# Onsager's bound, improved by the squares of the random-phase approximation: one Si–H σ bond and one Si–Si σ bond of trisilane with its Si3–H11 bond stretched to 1.70 Å

Trisilane (H₈Si₃, SMILES [SiH3][SiH2][SiH3], with its heavy atoms numbered from the left), with its Si3–H11 bond stretched from 1.46 to 1.70 Å. Bond lengths in Å: Si2–Si3 2.31. We keep 4 electrons in 4 localized RHF/6-31G orbitals, and freeze the other 46. Filled in the mean field: 1 = σ(Si2–Si3), 2 = σ(Si3–H11). Empty: 3 = σ*(Si3–H11), 4 = σ*(Si2–Si3). The exchange integrals (pq|pq) listed below are rounded up, to keep the repulsion positive.

H = Σ h_pq E_pq + ½ Σ (pq|rs) (E_pq E_rs − δ_qr E_ps), where E_pq = a†_p↑ a_q↑ + a†_p↓ a_q↓. It is defined by these rounded integrals, in millihartree, with h_pq = h_qp and (pq|rs) = (qp|rs) = (rs|pq). Any others are zero.
h11 = −1506, h22 = −1501, h33 = −1037, h44 = −924, h12 = −82, h13 = −47, h14 = 100, h23 = −11, h24 = 32, h34 = 57
(11|11) = 468, (11|22) = 252, (11|33) = 276, (11|44) = 379, (22|22) = 511, (22|33) = 465, (22|44) = 249, (33|33) = 461, (33|44) = 266, (44|44) = 344
(12|12) = 10, (13|13) = 17, (14|14) = 78, (23|23) = 126, (24|24) = 13, (34|34) = 15
(11|12) = 7, (11|13) = −3, (11|14) = −1, (11|23) = 50, (11|24) = −24, (11|34) = −10, (22|12) = 15, (22|13) = 29, (22|14) = −53, (22|23) = −79, (22|24) = 6, (22|34) = −15, (33|12) = 10, (33|13) = 20, (33|14) = −58, (33|23) = −67, (33|24) = 5, (33|34) = −9, (44|12) = 5, (44|13) = −1, (44|14) = 1, (44|23) = 44, (44|24) = −15, (44|34) = −4
(12|13) = 11, (12|14) = −10, (12|23) = 8, (12|24) = −8, (12|34) = −9, (13|14) = −6, (13|23) = −5, (13|24) = −7, (13|34) = −13, (14|23) = −16, (14|24) = −3, (14|34) = −2, (23|24) = −10, (23|34) = 5, (24|34) = 11

Proved bounds are rounded outwards, the gaps between them come from the printed numbers, and a number after “at most” is rounded up. Means, estimates and other approximate numbers below are rounded one at a time, so a list of them can miss its exact total in the last digit, and one that shows as zero may just be small. The bounds and gains that are used to compare choices come from unrounded coefficients, so a proof with rounded ones can differ from them. Choices that are combined are tuned again together, so their gains do not simply add.

The aim is to bound the lowest energy E of 4 electrons from below, by writing H as nonnegative operators plus a one-electron operator. Write E12 for E_pq with p = 1 and q = 2, n1 = E11, T12 = E12 + E21 and |A|² = A†A.

## The repulsion as a sum of squares

Measure the densities from their mean-field values: δn1 = n1 − 2, δn2 = n2 − 2, δn3 = n3 and δn4 = n4. Let X_pq be δn_p for p = q and T_pq for p < q, and W = ½ Σ (pq|rs) X_pq X_rs, summed over p ≤ q and r ≤ s. Then H − W = Σ h_pq E_pq + J − S. Here J is the mean field's Hartree potential less its Hartree energy, and S = ½ Σ (pr|rq) E_pq is the self-interaction:
J = −2966 + 1440 n1 + 1526 n2 + 1482 n3 + 1256 n4 + 44 T12 + 52 T13 − 108 T14 − 58 T23 − 36 T24 − 50 T34
S = 286.5 n1 + 330 n2 + 309.5 n3 + 225 n4 + 7 T12 + 11.5 T13 − 10.5 T14 − 62 T23 − 7 T24 − 14.5 T34

Completing the square in each X in turn (a Cholesky factorization) writes W as a sum of squares of Hermitian operators, whose weights are all positive: δn1 234, δn2 188, δn3 16, δn4 16, T12 4.5, T13 1.9, T14 19, T23 24, T24 0.98, T34 0.016. Dropping W, as Onsager did, leaves
H ≥ −2966 − 352.5 n1 − 305 n2 + 135.5 n3 + 107 n4 − 45 T12 − 6.5 T13 + 2.5 T14 − 7 T23 + 3 T24 + 21.5 T34
A one-electron operator is least when the lowest eigenvectors of its matrix are filled with two electrons each. Its eigenvalues, rounded down, are −379.9, −277.9, 95.5 and 147.1, so E ≥ −2966 − 2·379.9 − 2·277.9 = −4281.6. Here and below, weights and slacks are shown rounded, but the weights' signs and the bounds on the eigenvalues were checked in exact arithmetic.

## A trial state

H is small enough to diagonalize numerically, so we use the ground state and its energy to choose a short trial state, allowing up to seven configurations and 26 determinants in all. For an upper bound, mix these configurations, where |20↑↓⟩ means a†_1↑ a†_1↓ a†_3↑ a†_4↓ acting on the vacuum, and so on:
φ1 = |2200⟩
φ2 = |2020⟩
φ3 = |0202⟩
φ4 = |↑↑↓↓⟩ − 2|↑↓↑↓⟩ + |↑↓↓↑⟩ + |↓↑↑↓⟩ − 2|↓↑↓↑⟩ + |↓↓↑↑⟩
φ5 = |20↑↓⟩ − |20↓↑⟩
φ6 = |↑↓20⟩ − |↓↑20⟩
φ7 = |0022⟩
The determinant |2200⟩ has the energy −2·1506 − 2·1501 + 468 + 511 + 4·252 − 2·10 = −4047. By the Slater–Condon rules, the lower triangle of ⟨φi|H + 4047|φj⟩ is
φ1: 0
φ2: 126, 960
φ3: 78, 0, 1022
φ4: −96, −42, −42, 12606
φ5: −20, 68, 0, 342, 2076
φ6: 10, −100, 0, −198, −22, 2056
φ7: 0, 78, 126, −96, 12, −6, 1964
Take ψ = 200 φ1 − 26 φ2 − 15 φ3 + φ4 + 2 φ5 − 2 φ6 + 2 φ7. Then ⟨ψ|H + 4047|ψ⟩ = −952504 and ⟨ψ|ψ⟩ = 40933, so E ≤ −4047 − 952504/40933 ≤ −4070.2.

## Where the slack is

Dropping W treats every X as if it could stay at zero. But in |2200⟩ a transition density T_ia, from an orbital i to an emptier orbital a, has ⟨T_ia²⟩ = n_i − n_a, so the loss should be near ½ Σ (n_i − n_a)(ia|ia) = 17 + 78 + 126 + 13 = 234. The bounds are in fact about 211.4 apart, of which ⟨W⟩ in ψ is 190.6, and 20.7 is the one-electron operator's mean in ψ above its minimum. Rounding accounts for the remaining 0.1.

## Squares that nearly vanish on the ground state

The de-excitation E_ia gives zero on the mean-field state, so a square built around it wastes little. With a little T_ia added, w E_ia + c T_ia = (w + c) E_ia + c E_ai has the form of an annihilation operator of the random-phase approximation. For any C = Σ c_pq X_pq and w > 0,
|w E_ia + C|²/w = w E_ai E_ia + ½ (T_ia C + C T_ia) + C²/w + ½ [E_ai − E_ia, C].
The two middle terms come out of W. The commutator is a one-electron operator, by [E_pq, E_rs] = δ_qr E_ps − δ_ps E_rq. The first term has to be paid for by the gap between the two orbitals' levels, which are the coefficients of n_i and n_a in the bound on H above. The operator E_ai E_ia is at most 2, and vanishes if a is empty or i is full, so for any split w = u + v with u, v ≥ 0,
2u (2 − n_i) + 2v n_a − w E_ai E_ia ≥ 0.
Subtracting this from H raises level i by 2u and lowers level a by 2v. For an estimate take C = c T_ia alone. It uses up the term ½ K T_ia² of W, where K = (ia|ia), when c + c²/w = K/2, and its commutator c (n_a − n_i) then gains c for each electron that i has more than a. The levels meet when 2w + 2c reaches their gap Δ, which gives c = KΔ/(2K + 2Δ).

| excitation i → a | K | Δ | c | w | estimated gain |
| --- | --- | --- | --- | --- | --- |
| 1 → 3 | 17 | 488 | 8 | 236 | 16 |
| 1 → 4 | 78 | 459.5 | 33.3 | 196 | 67 |
| 2 → 3 | 126 | 440.5 | 49 | 171 | 98 |
| 2 → 4 | 13 | 412 | 6.3 | 200 | 13 |

Excitations that share an orbital have to share its distance from the Fermi level, so begin with the best set that share none, leaving out any that gains under a tenth as much as the largest. That is 1 → 4 and 2 → 3, for an estimated gain of 165. Once T_ia² is used up, W can stay positive only if its other terms with T_ia go too. So each further X_pq enters C with about (ia|pq)/(1 + 2c/w), less whatever any other squares already take of that coupling. Since all the levels have to fit around one Fermi level, we take w and its split into u and v from a numerical optimization of every coefficient, and then tune them to suit this rule for C.

For 1 → 4 take u = 78 and v = 61:
312 − 156 n1 + 122 n4 − 139 E41E14 ≥ 0
|139 E14 + C14|²/139 ≥ 0, with C14 = 31.5 T14 + 0.8 δn1 − 38.9 δn2 − 42 δn3 + 2 δn4 − 6.6 T12 − 4.3 T13 − 5 T23 − 2.4 T24 − 1.2 T34
½ [E41 − E14, C14] = −31.5 n1 + 31.5 n4 + 1.2 T12 + 0.6 T13 − 0.6 T14 − 3.3 T24 − 2.15 T34

For 2 → 3 take u = 65 and v = 85:
260 − 130 n2 + 170 n3 − 150 E32E23 ≥ 0
|150 E23 + C23|²/150 ≥ 0, with C23 = 47.6 T23 + 30.6 δn1 − 50 δn2 − 42.8 δn3 + 27 δn4 + 4.6 T12 − 3.2 T13 − 5.4 T14 − 6.2 T24 + 3 T34
½ [E32 − E23, C23] = −47.6 n2 + 47.6 n3 + 1.6 T12 + 2.3 T13 − 3.6 T23 − 1.5 T24 − 3.1 T34

Subtract all these nonnegative operators from H. An exact Cholesky factorization confirms that what remains of W is still a sum of squares. Its terms in the T_ia² are roughly
8.3 T13² + 0.17 T14² + 0.12 T23² + 6.2 T24²
Dropping it leaves
H ≥ −3538 − 165 n1 − 127.4 n2 − 82.1 n3 − 46.5 n4 − 47.8 T12 − 9.4 T13 + 3.1 T14 − 3.4 T23 + 7.8 T24 + 26.75 T34
Its eigenvalues, rounded down, are −199, −95.3, −95.1 and −31.8, so E ≥ −3538 − 2·199 − 2·95.3 = −4126.6.

The lower bound is at most 56.4 below the upper bound. Evaluating each nonnegative part in ψ shows where that slack lies.

| part | slack |
| --- | --- |
| the bound on E41E14 | 1.6 |
| the square for 1 → 4 | 5.4 |
| the bound on E32E23 | 5.1 |
| the square for 2 → 3 | 6.6 |
| what remains of W | 31.2 |
| the one-electron part | 6.4 |
| rounding of the total and of the rows above | 0.1 |

## What to add next

- A square for another excitation takes its exchange integral out of W, but competes for the same gaps.
- The bound on E_ai E_ia is loose when both electrons have moved from i to a. Squares of pair operators can put that slack to use. A plain square leaves a loss of K − 2c = K²/(K + Δ), which is roughly twice the pair's true correlation energy, so they should win back about half of that.
- Any sum q of the δn is an integer, so q(q + 1) ≥ 0 and q(q − 1) ≥ 0. Subtracting a multiple of the first spends some of W to lower those orbitals' levels, and of the second to raise them, which can leave more room for u and v.
- A leftover term in T_ia lets the one-electron part mix i and a without paying any repulsion. Centring the squares on another density adds that density's potential, which can cancel the term.

With every coefficient optimized numerically, the inequalities used so far would give about −4126.0. The table has a selection of candidates. The last column is how much each candidate would add to that, optimized in the same way (computed, not proved).

| candidate | evidence | gain |
| --- | --- | --- |
| a square for 1 → 3 | what remains of W's T13² term is 16 in ψ, and level 3 is now 83 above level 1 | 10.0 |
| a square for 2 → 4 | what remains of W's T24² term is 12 in ψ, and level 4 is now 81 above level 2 | 8.2 |
| pair squares for 1 → 4 | ½ K²/(K + Δ) ≈ 5.7 | 5.5 |
| pair squares for 2 → 3 | ½ K²/(K + Δ) ≈ 14.0 | 10.5 |
| a downward shift of levels 2 and 3 | now at −127 and −82 | 0.0 |
| an upward shift of levels 2 and 3 | now at −127 and −82 | 0.0 |
| new centres | T13 has the coefficient −9, and level 3 is now 83 above level 1 | 2.5 |

Go through the best candidates in order of gain, keeping each that still adds enough to those already kept, up to three now and two more in a second and last round. What counts as enough is set afresh in each round, from its best gain and the distance to the upper bound. Take pair squares for 2 → 3, a square for 1 → 3 and a square for 2 → 4, for a bound of about −4094.1.

After that the others would add: pair squares for 1 → 4, 6.1; a downward shift of levels 2 and 3, 0.0; an upward shift of levels 2 and 3, 0.0; new centres, 0.5.

Take pair squares for 1 → 4 as well, for a bound of about −4088.0.

## The improved proof

Start again from Onsager's form of H, with new weights and with operators D in place of the C. The weights are found as before, and the D follow the same rule as the C. With that rule and the rounding, the proof can fall short of the optimized bound.

With the pair operator P_p = a_p↓ a_p↑, the bound on E_ai E_ia still holds after subtracting 2u |P_i†|² + 2v |P_a|². Put in their place 2u |P_i† + t P_a†|² + 2v |P_a + t P_i|², which nearly vanish if −t is near the amplitude for moving the pair from i to a. Since 2 (P_a†P_i + P_i†P_a) = T_ia² − 2 E_ai E_ia + n_a − n_i, 2|P_i|² ≤ n_i and 2|P_a†|² ≤ 2 − n_a, that gives
2u (2 − n_i) + 2v n_a + ½ s (T_ia² + n_a − n_i) + u t² (2 − n_a) + v t² n_i − w E_ai E_ia ≥ 0,
where s = 2 (u + v) t and w = u + v + s. We round u t² and v t² up.

For 1 → 4 take u = 54, v = 43 and s = 27, so that t ≈ 0.14:
218.2 − 120.6 n1 + 98.4 n4 + 13.5 T14² − 124 E41E14 ≥ 0
|124 E14 + D14|²/124 ≥ 0, with D14 = 21.4 T14 + δn1 − 42 δn2 − 46 δn3 + 2 δn4 − 7 T12 − 3.8 T13 − 4.9 T23 − 2.3 T24 − T34
½ [E41 − E14, D14] = −21.4 n1 + 21.4 n4 + 1.15 T12 + 0.5 T13 − 0.5 T14 − 3.5 T24 − 1.9 T34

For 2 → 3 take u = 53, v = 73 and s = 42, so that t ≈ 0.17:
215 − 124.9 n2 + 165.5 n3 + 21 T23² − 168 E32E23 ≥ 0
|168 E23 + D23|²/168 ≥ 0, with D23 = 34.5 T23 + 35 δn1 − 58 δn2 − 50 δn3 + 31 δn4 + 5 T12 − 3.3 T13 − 6.7 T14 − 6.4 T24 + 4 T34
½ [E32 − E23, D23] = −34.5 n2 + 34.5 n3 + 1.65 T12 + 2.5 T13 − 4 T23 − 2 T24 − 3.2 T34

For 1 → 3 take u = 26 and v = 0:
104 − 52 n1 − 26 E31E13 ≥ 0
|26 E13 + D13|²/26 ≥ 0, with D13 = 6.3 T13 − 3 δn1 + 16 δn2 + 10 δn3 − δn4 + 7 T12 − 0.8 T14 − 0.5 T23 − 2.7 T24 − 8 T34
½ [E31 − E13, D13] = −6.3 n1 + 6.3 n3 + 0.25 T12 − 6.5 T13 + 4 T14 + 3.5 T23 − 0.4 T34

For 2 → 4 take u = 0 and v = 23:
46 n4 − 23 E42E24 ≥ 0
|23 E24 + D24|²/23 ≥ 0, with D24 = 4.7 T24 − 15 δn1 + 2 δn2 + δn3 − 9 δn4 − 5 T12 − 2.4 T13 − 0.4 T14 − 0.9 T23 + 7 T34
½ [E42 − E24, D24] = −4.7 n2 + 4.7 n4 + 0.2 T12 − 2.5 T14 − 3.5 T23 + 5.5 T24 − 0.45 T34

Subtract all these nonnegative operators from H. An exact Cholesky factorization confirms that what remains of W is still a sum of squares. Its terms in the T_ia² are roughly
0.24 T13² + 0.11 T14² + 0.18 T23² + 0.27 T24²
Dropping it leaves
H ≥ −3503.2 − 152.2 n1 − 140.9 n2 − 70.8 n3 − 63.5 n4 − 48.25 T12 − 3 T13 + 1.5 T14 − 3 T23 + 3 T24 + 27.45 T34
Its eigenvalues, rounded down, are −195.5, −98.3, −94.3 and −39.5, so E ≥ −3503.2 − 2·195.5 − 2·98.3 = −4090.8.

The lower bound is at most 20.6 below the upper bound. Evaluating each nonnegative part in ψ shows where that slack lies.

| part | slack |
| --- | --- |
| the bound on E41E14 | 1.1 |
| the square for 1 → 4 | 2.2 |
| the bound on E32E23 | 0.6 |
| the square for 2 → 3 | 1.2 |
| the bound on E31E13 | 0.6 |
| the square for 1 → 3 | 3.8 |
| the bound on E42E24 | 0.5 |
| the square for 2 → 4 | 2.6 |
| what remains of W | 3.5 |
| the one-electron part | 4.5 |

## Result

So −4090.8 ≤ E ≤ −4070.2 is proved for this Hamiltonian. The window is 20.6 millihartree wide, against the 23.2 by which the upper bound lies below the mean-field determinant. Diagonalizing in floating point gives E ≈ −4070.8, which isn't part of the proof.

# The same method for one Si–H σ bond and one Si–Si σ bond of trisilane with its Si3–H11 bond stretched to 2.45 Å

Trisilane (H₈Si₃, SMILES [SiH3][SiH2][SiH3], with its heavy atoms numbered from the left), with its Si3–H11 bond stretched from 1.46 to 2.45 Å. Bond lengths in Å: Si2–Si3 2.31. We keep 4 electrons in 4 localized RHF/6-31G orbitals, and freeze the other 46. Filled in the mean field: 1 = σ(Si2–Si3), 2 = σ(Si3–H11). Empty: 3 = σ*(Si3–H11), 4 = σ*(Si2–Si3).

H = Σ h_pq E_pq + ½ Σ (pq|rs) (E_pq E_rs − δ_qr E_ps), where E_pq = a†_p↑ a_q↑ + a†_p↓ a_q↓. It is defined by these rounded integrals, in millihartree, with h_pq = h_qp and (pq|rs) = (qp|rs) = (rs|pq). Any others are zero.
h11 = −1463, h22 = −1208, h33 = −1045, h44 = −869, h12 = −50, h13 = −30, h14 = 82, h23 = −43, h24 = 26, h34 = 54
(11|11) = 468, (11|22) = 222, (11|33) = 261, (11|44) = 380, (22|22) = 410, (22|33) = 385, (22|44) = 213, (33|33) = 396, (33|44) = 245, (44|44) = 345
(12|12) = 10, (13|13) = 17, (14|14) = 78, (23|23) = 127, (24|24) = 10, (34|34) = 14
(11|12) = −2, (11|13) = −8, (11|14) = −8, (11|23) = 63, (11|24) = −25, (11|34) = −3, (22|12) = 17, (22|13) = 22, (22|14) = −39, (22|23) = −71, (22|24) = 11, (22|34) = −16, (33|12) = 13, (33|13) = 14, (33|14) = −52, (33|23) = −43, (33|24) = 8, (33|34) = −9, (44|12) = −1, (44|13) = −3, (44|14) = 2, (44|23) = 54, (44|24) = −17
(12|13) = 12, (12|14) = −12, (12|23) = 6, (12|24) = −4, (12|34) = −8, (13|14) = −5, (13|23) = −1, (13|24) = −6, (13|34) = −13, (14|23) = −19, (14|24) = −4, (14|34) = −1, (23|24) = −13, (23|34) = 8, (24|34) = 8

The aim is to bound the lowest energy E of 4 electrons from below, by writing H as nonnegative operators plus a one-electron operator.

## The repulsion as a sum of squares

Measure the densities from their mean-field values: δn1 = n1 − 2, δn2 = n2 − 2, δn3 = n3 and δn4 = n4. Then H − W = Σ h_pq E_pq + J − S.
J = −2644 + 1380 n1 + 1264 n2 + 1292 n3 + 1186 n4 + 30 T12 + 28 T13 − 94 T14 − 16 T23 − 28 T24 − 38 T34
S = 286.5 n1 + 278.5 n2 + 277 n3 + 223.5 n4 + 5 T12 + 5.5 T13 − 11.5 T14 − 47 T23 − 5 T24 − 13.5 T34

Completing the square in each X in turn (a Cholesky factorization) writes W as a sum of squares of Hermitian operators, whose weights are all positive: δn1 234, δn2 152, δn3 13, δn4 16, T12 4.4, T13 1.0, T14 10, T23 20, T24 0.94, T34 0.060. Dropping W, as Onsager did, leaves
H ≥ −2644 − 369.5 n1 − 222.5 n2 − 30 n3 + 93.5 n4 − 25 T12 − 7.5 T13 − 0.5 T14 − 12 T23 + 3 T24 + 29.5 T34
Its eigenvalues, rounded down, are −373.9, −219.1, −35.8 and 100.1, so E ≥ −2644 − 2·373.9 − 2·219.1 = −3830.

## A trial state

H is small enough to diagonalize numerically, so we use the ground state and its energy to choose a short trial state, allowing up to seven configurations and 26 determinants in all. For an upper bound, mix these configurations, where |20↑↓⟩ means a†_1↑ a†_1↓ a†_3↑ a†_4↓ acting on the vacuum, and so on:
φ1 = |2200⟩
φ2 = |2020⟩
φ3 = |0202⟩
φ4 = |20↑↓⟩ − |20↓↑⟩
φ5 = |↑↑↓↓⟩ − 2|↑↓↑↓⟩ + |↑↓↓↑⟩ + |↓↑↑↓⟩ − 2|↓↑↓↑⟩ + |↓↓↑↑⟩
φ6 = |0022⟩
φ7 = |2↑↓0⟩ − |2↓↑0⟩
The determinant |2200⟩ has the energy −2·1463 − 2·1208 + 468 + 410 + 4·222 − 2·10 = −3596. By the Slater–Condon rules, the lower triangle of ⟨φi|H + 3596|φj⟩ is
φ1: 0
φ2: 127, 454
φ3: 78, 0, 1029
φ4: −26, 88, 0, 1340
φ5: −114, −66, −66, 216, 9654
φ6: 0, 78, 127, 10, −114, 1461
φ7: 0, 56, 0, 8, −78, 0, 672
Take ψ = 100 φ1 − 27 φ2 − 7 φ3 + 3 φ4 + φ5 + 2 φ6 + 2 φ7. Then ⟨ψ|H + 3596|ψ⟩ = −448819 and ⟨ψ|ψ⟩ = 10820, so E ≤ −3596 − 448819/10820 ≤ −3637.4.

## Where the slack is

Dropping W treats every X as if it could stay at zero. But in |2200⟩ a transition density T_ia, from an orbital i to an emptier orbital a, has ⟨T_ia²⟩ = n_i − n_a, so the loss should be near ½ Σ (n_i − n_a)(ia|ia) = 17 + 78 + 127 + 10 = 232. The bounds are in fact about 192.6 apart, of which ⟨W⟩ in ψ is 159.6, and 32.9 is the one-electron operator's mean in ψ above its minimum. Rounding accounts for the remaining 0.1.

## Squares that nearly vanish on the ground state

| excitation i → a | K | Δ | c | w | estimated gain |
| --- | --- | --- | --- | --- | --- |
| 1 → 3 | 17 | 339.5 | 8 | 162 | 16 |
| 1 → 4 | 78 | 463 | 33.4 | 198 | 67 |
| 2 → 3 | 127 | 192.5 | 38.3 | 58 | 77 |
| 2 → 4 | 10 | 316 | 5 | 153 | 10 |

Excitations that share an orbital have to share its distance from the Fermi level, so begin with the best set that share none, leaving out any that gains under a tenth as much as the largest. That is 1 → 4 and 2 → 3, for an estimated gain of 144. Once T_ia² is used up, W can stay positive only if its other terms with T_ia go too. So each further X_pq enters C with about (ia|pq)/(1 + 2c/w), less whatever any other squares already take of that coupling.

For 1 → 4 take u = 92 and v = 44:
368 − 184 n1 + 88 n4 − 136 E41E14 ≥ 0
|136 E14 + C14|²/136 ≥ 0, with C14 = 31.4 T14 − 3.5 δn1 − 29 δn2 − 37 δn3 + 3.1 δn4 − 8 T12 − 3.5 T13 − 8.3 T23 − 3.2 T24 − 0.4 T34
½ [E41 − E14, C14] = −31.4 n1 + 31.4 n4 + 1.6 T12 + 0.2 T13 − 3.3 T14 − 4 T24 − 1.75 T34

For 2 → 3 take u = 17 and v = 27:
68 − 34 n2 + 54 n3 − 44 E32E23 ≥ 0
|44 E23 + C23|²/44 ≥ 0, with C23 = 34.9 T23 + 24.1 δn1 − 28.7 δn2 − 18.3 δn3 + 21 δn4 + 1.9 T12 − 0.5 T13 − 2.7 T14 − 5.2 T24 + 3.1 T34
½ [E32 − E23, C23] = −34.9 n2 + 34.9 n3 + 0.25 T12 + 0.95 T13 − 5.2 T23 − 1.55 T24 − 2.6 T34

Subtract all these nonnegative operators from H. An exact Cholesky factorization confirms that what remains of W is still a sum of squares. Its terms in the T_ia² are roughly
8.4 T13² + 0.18 T14² + 0.41 T23² + 4.3 T24²
Dropping it leaves
H ≥ −3080 − 154.1 n1 − 153.6 n2 − 118.9 n3 − 25.9 n4 − 26.85 T12 − 8.65 T13 + 2.8 T14 − 6.8 T23 + 8.55 T24 + 33.85 T34
Its eigenvalues, rounded down, are −183.9, −127.2, −126.9 and −14.7, so E ≥ −3080 − 2·183.9 − 2·127.2 = −3702.2.

The lower bound is at most 64.8 below the upper bound.

| part | slack |
| --- | --- |
| the bound on E41E14 | 1.6 |
| the square for 1 → 4 | 6.1 |
| the bound on E32E23 | 6.1 |
| the square for 2 → 3 | 8.8 |
| what remains of W | 30.1 |
| the one-electron part | 12.0 |
| rounding of the total and of the rows above | 0.1 |

## What to add next

With every coefficient optimized numerically, the inequalities used so far would give about −3700.6. The table has a selection of candidates. The last column is how much each candidate would add to that, optimized in the same way (computed, not proved).

| candidate | evidence | gain |
| --- | --- | --- |
| a square for 1 → 3 | what remains of W's T13² term is 16 in ψ, and level 3 is now 35 above level 1 | 5.5 |
| a square for 2 → 4 | what remains of W's T24² term is 8 in ψ, and level 4 is now 128 above level 2 | 9.5 |
| pair squares for 1 → 4 | ½ K²/(K + Δ) ≈ 5.6 | 5.5 |
| pair squares for 2 → 3 | ½ K²/(K + Δ) ≈ 25.2 | 12.9 |
| a downward shift of levels 2 and 3 | now at −154 and −119 | 0.0 |
| an upward shift of levels 2 and 3 | now at −154 and −119 | 0.0 |
| new centres | T13 has the coefficient −9, and level 3 is now 35 above level 1 | 6.7 |

Take pair squares for 2 → 3, a square for 2 → 4 and new centres, for a bound of about −3676.5.

After that the others would add: a square for 1 → 3, 9.2; pair squares for 1 → 4, 5.8; a downward shift of levels 2 and 3, 0.0; an upward shift of levels 2 and 3, 0.0.

Take a square for 1 → 3 and pair squares for 1 → 4 as well, for a bound of about −3661.0.

## The improved proof

Start again from Onsager's form of H, with new weights and with operators D in place of the C.

For 1 → 4 take u = 46, v = 48 and s = 27, so that t ≈ 0.14:
186 − 104.5 n1 + 108.5 n4 + 13.5 T14² − 121 E41E14 ≥ 0
|121 E14 + D14|²/121 ≥ 0, with D14 = 21.4 T14 − 3.9 δn1 − 31.6 δn2 − 40.3 δn3 + 3.5 δn4 − 8.4 T12 − 3.2 T13 − 7.9 T23 − 3.2 T24 − 0.4 T34
½ [E41 − E14, D14] = −21.4 n1 + 21.4 n4 + 1.6 T12 + 0.2 T13 − 3.7 T14 − 4.2 T24 − 1.6 T34

For 2 → 3 take u = 19, v = 19 and s = 25, so that t ≈ 0.33:
80.2 − 48.4 n2 + 48.4 n3 + 12.5 T23² − 63 E32E23 ≥ 0
|63 E23 + D23|²/63 ≥ 0, with D23 = 33 T23 + 29.2 δn1 − 36.2 δn2 − 23.3 δn3 + 25.8 δn4 + 2.3 T12 − 0.7 T13 − 4.1 T14 − 5.7 T24 + 4.2 T34
½ [E32 − E23, D23] = −33 n2 + 33 n3 + 0.35 T12 + 1.15 T13 − 6.45 T23 − 2.1 T24 − 2.85 T34

For 2 → 4 take u = 0 and v = 13:
26 n4 − 13 E42E24 ≥ 0
|13 E24 + D24|²/13 ≥ 0, with D24 = 3.2 T24 − 14.3 δn1 + 3.9 δn2 + 2.3 δn3 − 8.5 δn4 − 1.6 T12 − 1.6 T13 − 0.3 T14 − 1.2 T23 + 4.6 T34
½ [E42 − E24, D24] = −3.2 n2 + 3.2 n4 + 0.15 T12 − 0.8 T14 − 2.3 T23 + 6.2 T24 − 0.6 T34

For 1 → 3 take u = 20 and v = 0:
80 − 40 n1 − 20 E31E13 ≥ 0
|20 E13 + D13|²/20 ≥ 0, with D13 = 6.2 T13 − 6.8 δn1 + 12.6 δn2 + 7.3 δn3 − 2.7 δn4 + 6.9 T12 − 0.5 T14 − 0.2 T23 − 2.4 T24 − 7.3 T34
½ [E31 − E13, D13] = −6.2 n1 + 6.2 n3 + 0.1 T12 − 7.05 T13 + 3.65 T14 + 3.45 T23 − 0.25 T34

To recentre, replace each X by X − x in the D and in what remains of W, and each E_ia in its square by E_ia − x_ia/2. These squares stay nonnegative, and the commutators don't change. The x are tuned numerically along with the weights, and x_ia tends to have the opposite sign to the leftover coefficient of T_ia:
−0.04 for δn1, −0.2 for δn2, 0.2 for δn3, 0.04 for δn4, 0.18 for T12, −0.02 for T13, 0.04 for T14, 0.02 for T23, −0.02 for T24, −0.2 for T34
The old squares minus the new ones is linear in the X, and joins the one-electron part. It is Σ (pq|rs) x_pq (X_rs − ½ x_rs) + ½ Σ (w − 2s) x_ia (T_ia − ½ x_ia). That comes to
−7.7882 + 6.12 n1 − 2.74 n2 + 2.32 n3 + 6.38 n4 + 2.12 T12 + 2.72 T13 + 0.1 T14 + 6.91 T23 − 3.23 T24 − 2.5 T34

Subtract all these nonnegative operators from H. An exact Cholesky factorization confirms that what remains of W is still a sum of squares. Its terms in the T_ia² are roughly
0.089 T13² + 0.029 T14² + 0.086 T23² + 0.12 T24²
Dropping it leaves
H ≥ −2997.9882 − 191.28 n1 − 140.64 n2 − 115.28 n3 − 59.22 n4 − 25.08 T12 + 0.92 T13 + 0.45 T14 + 0.21 T23 − 0.13 T24 + 32.3 T34
Its eigenvalues, rounded down, are −201.7, −130.4, −130.1 and −44.5, so E ≥ −2997.9882 − 2·201.7 − 2·130.4 = −3662.1882.

The lower bound is at most 24.8 below the upper bound.

| part | slack |
| --- | --- |
| the bound on E41E14 | 1.3 |
| the square for 1 → 4 | 2.7 |
| the bound on E32E23 | 0.6 |
| the square for 2 → 3 | 2.2 |
| the bound on E42E24 | 0.3 |
| the square for 2 → 4 | 2.5 |
| the bound on E31E13 | 0.4 |
| the square for 1 → 3 | 5.0 |
| what remains of W | 5.1 |
| the one-electron part | 4.6 |
| rounding of the total and of the rows above | 0.1 |

## Result

So, rounding outwards, −3662.2 ≤ E ≤ −3637.4 is proved for this Hamiltonian. The window is 24.8 millihartree wide, against the 41.4 by which the upper bound lies below the mean-field determinant. Diagonalizing in floating point gives E ≈ −3638.2, which isn't part of the proof.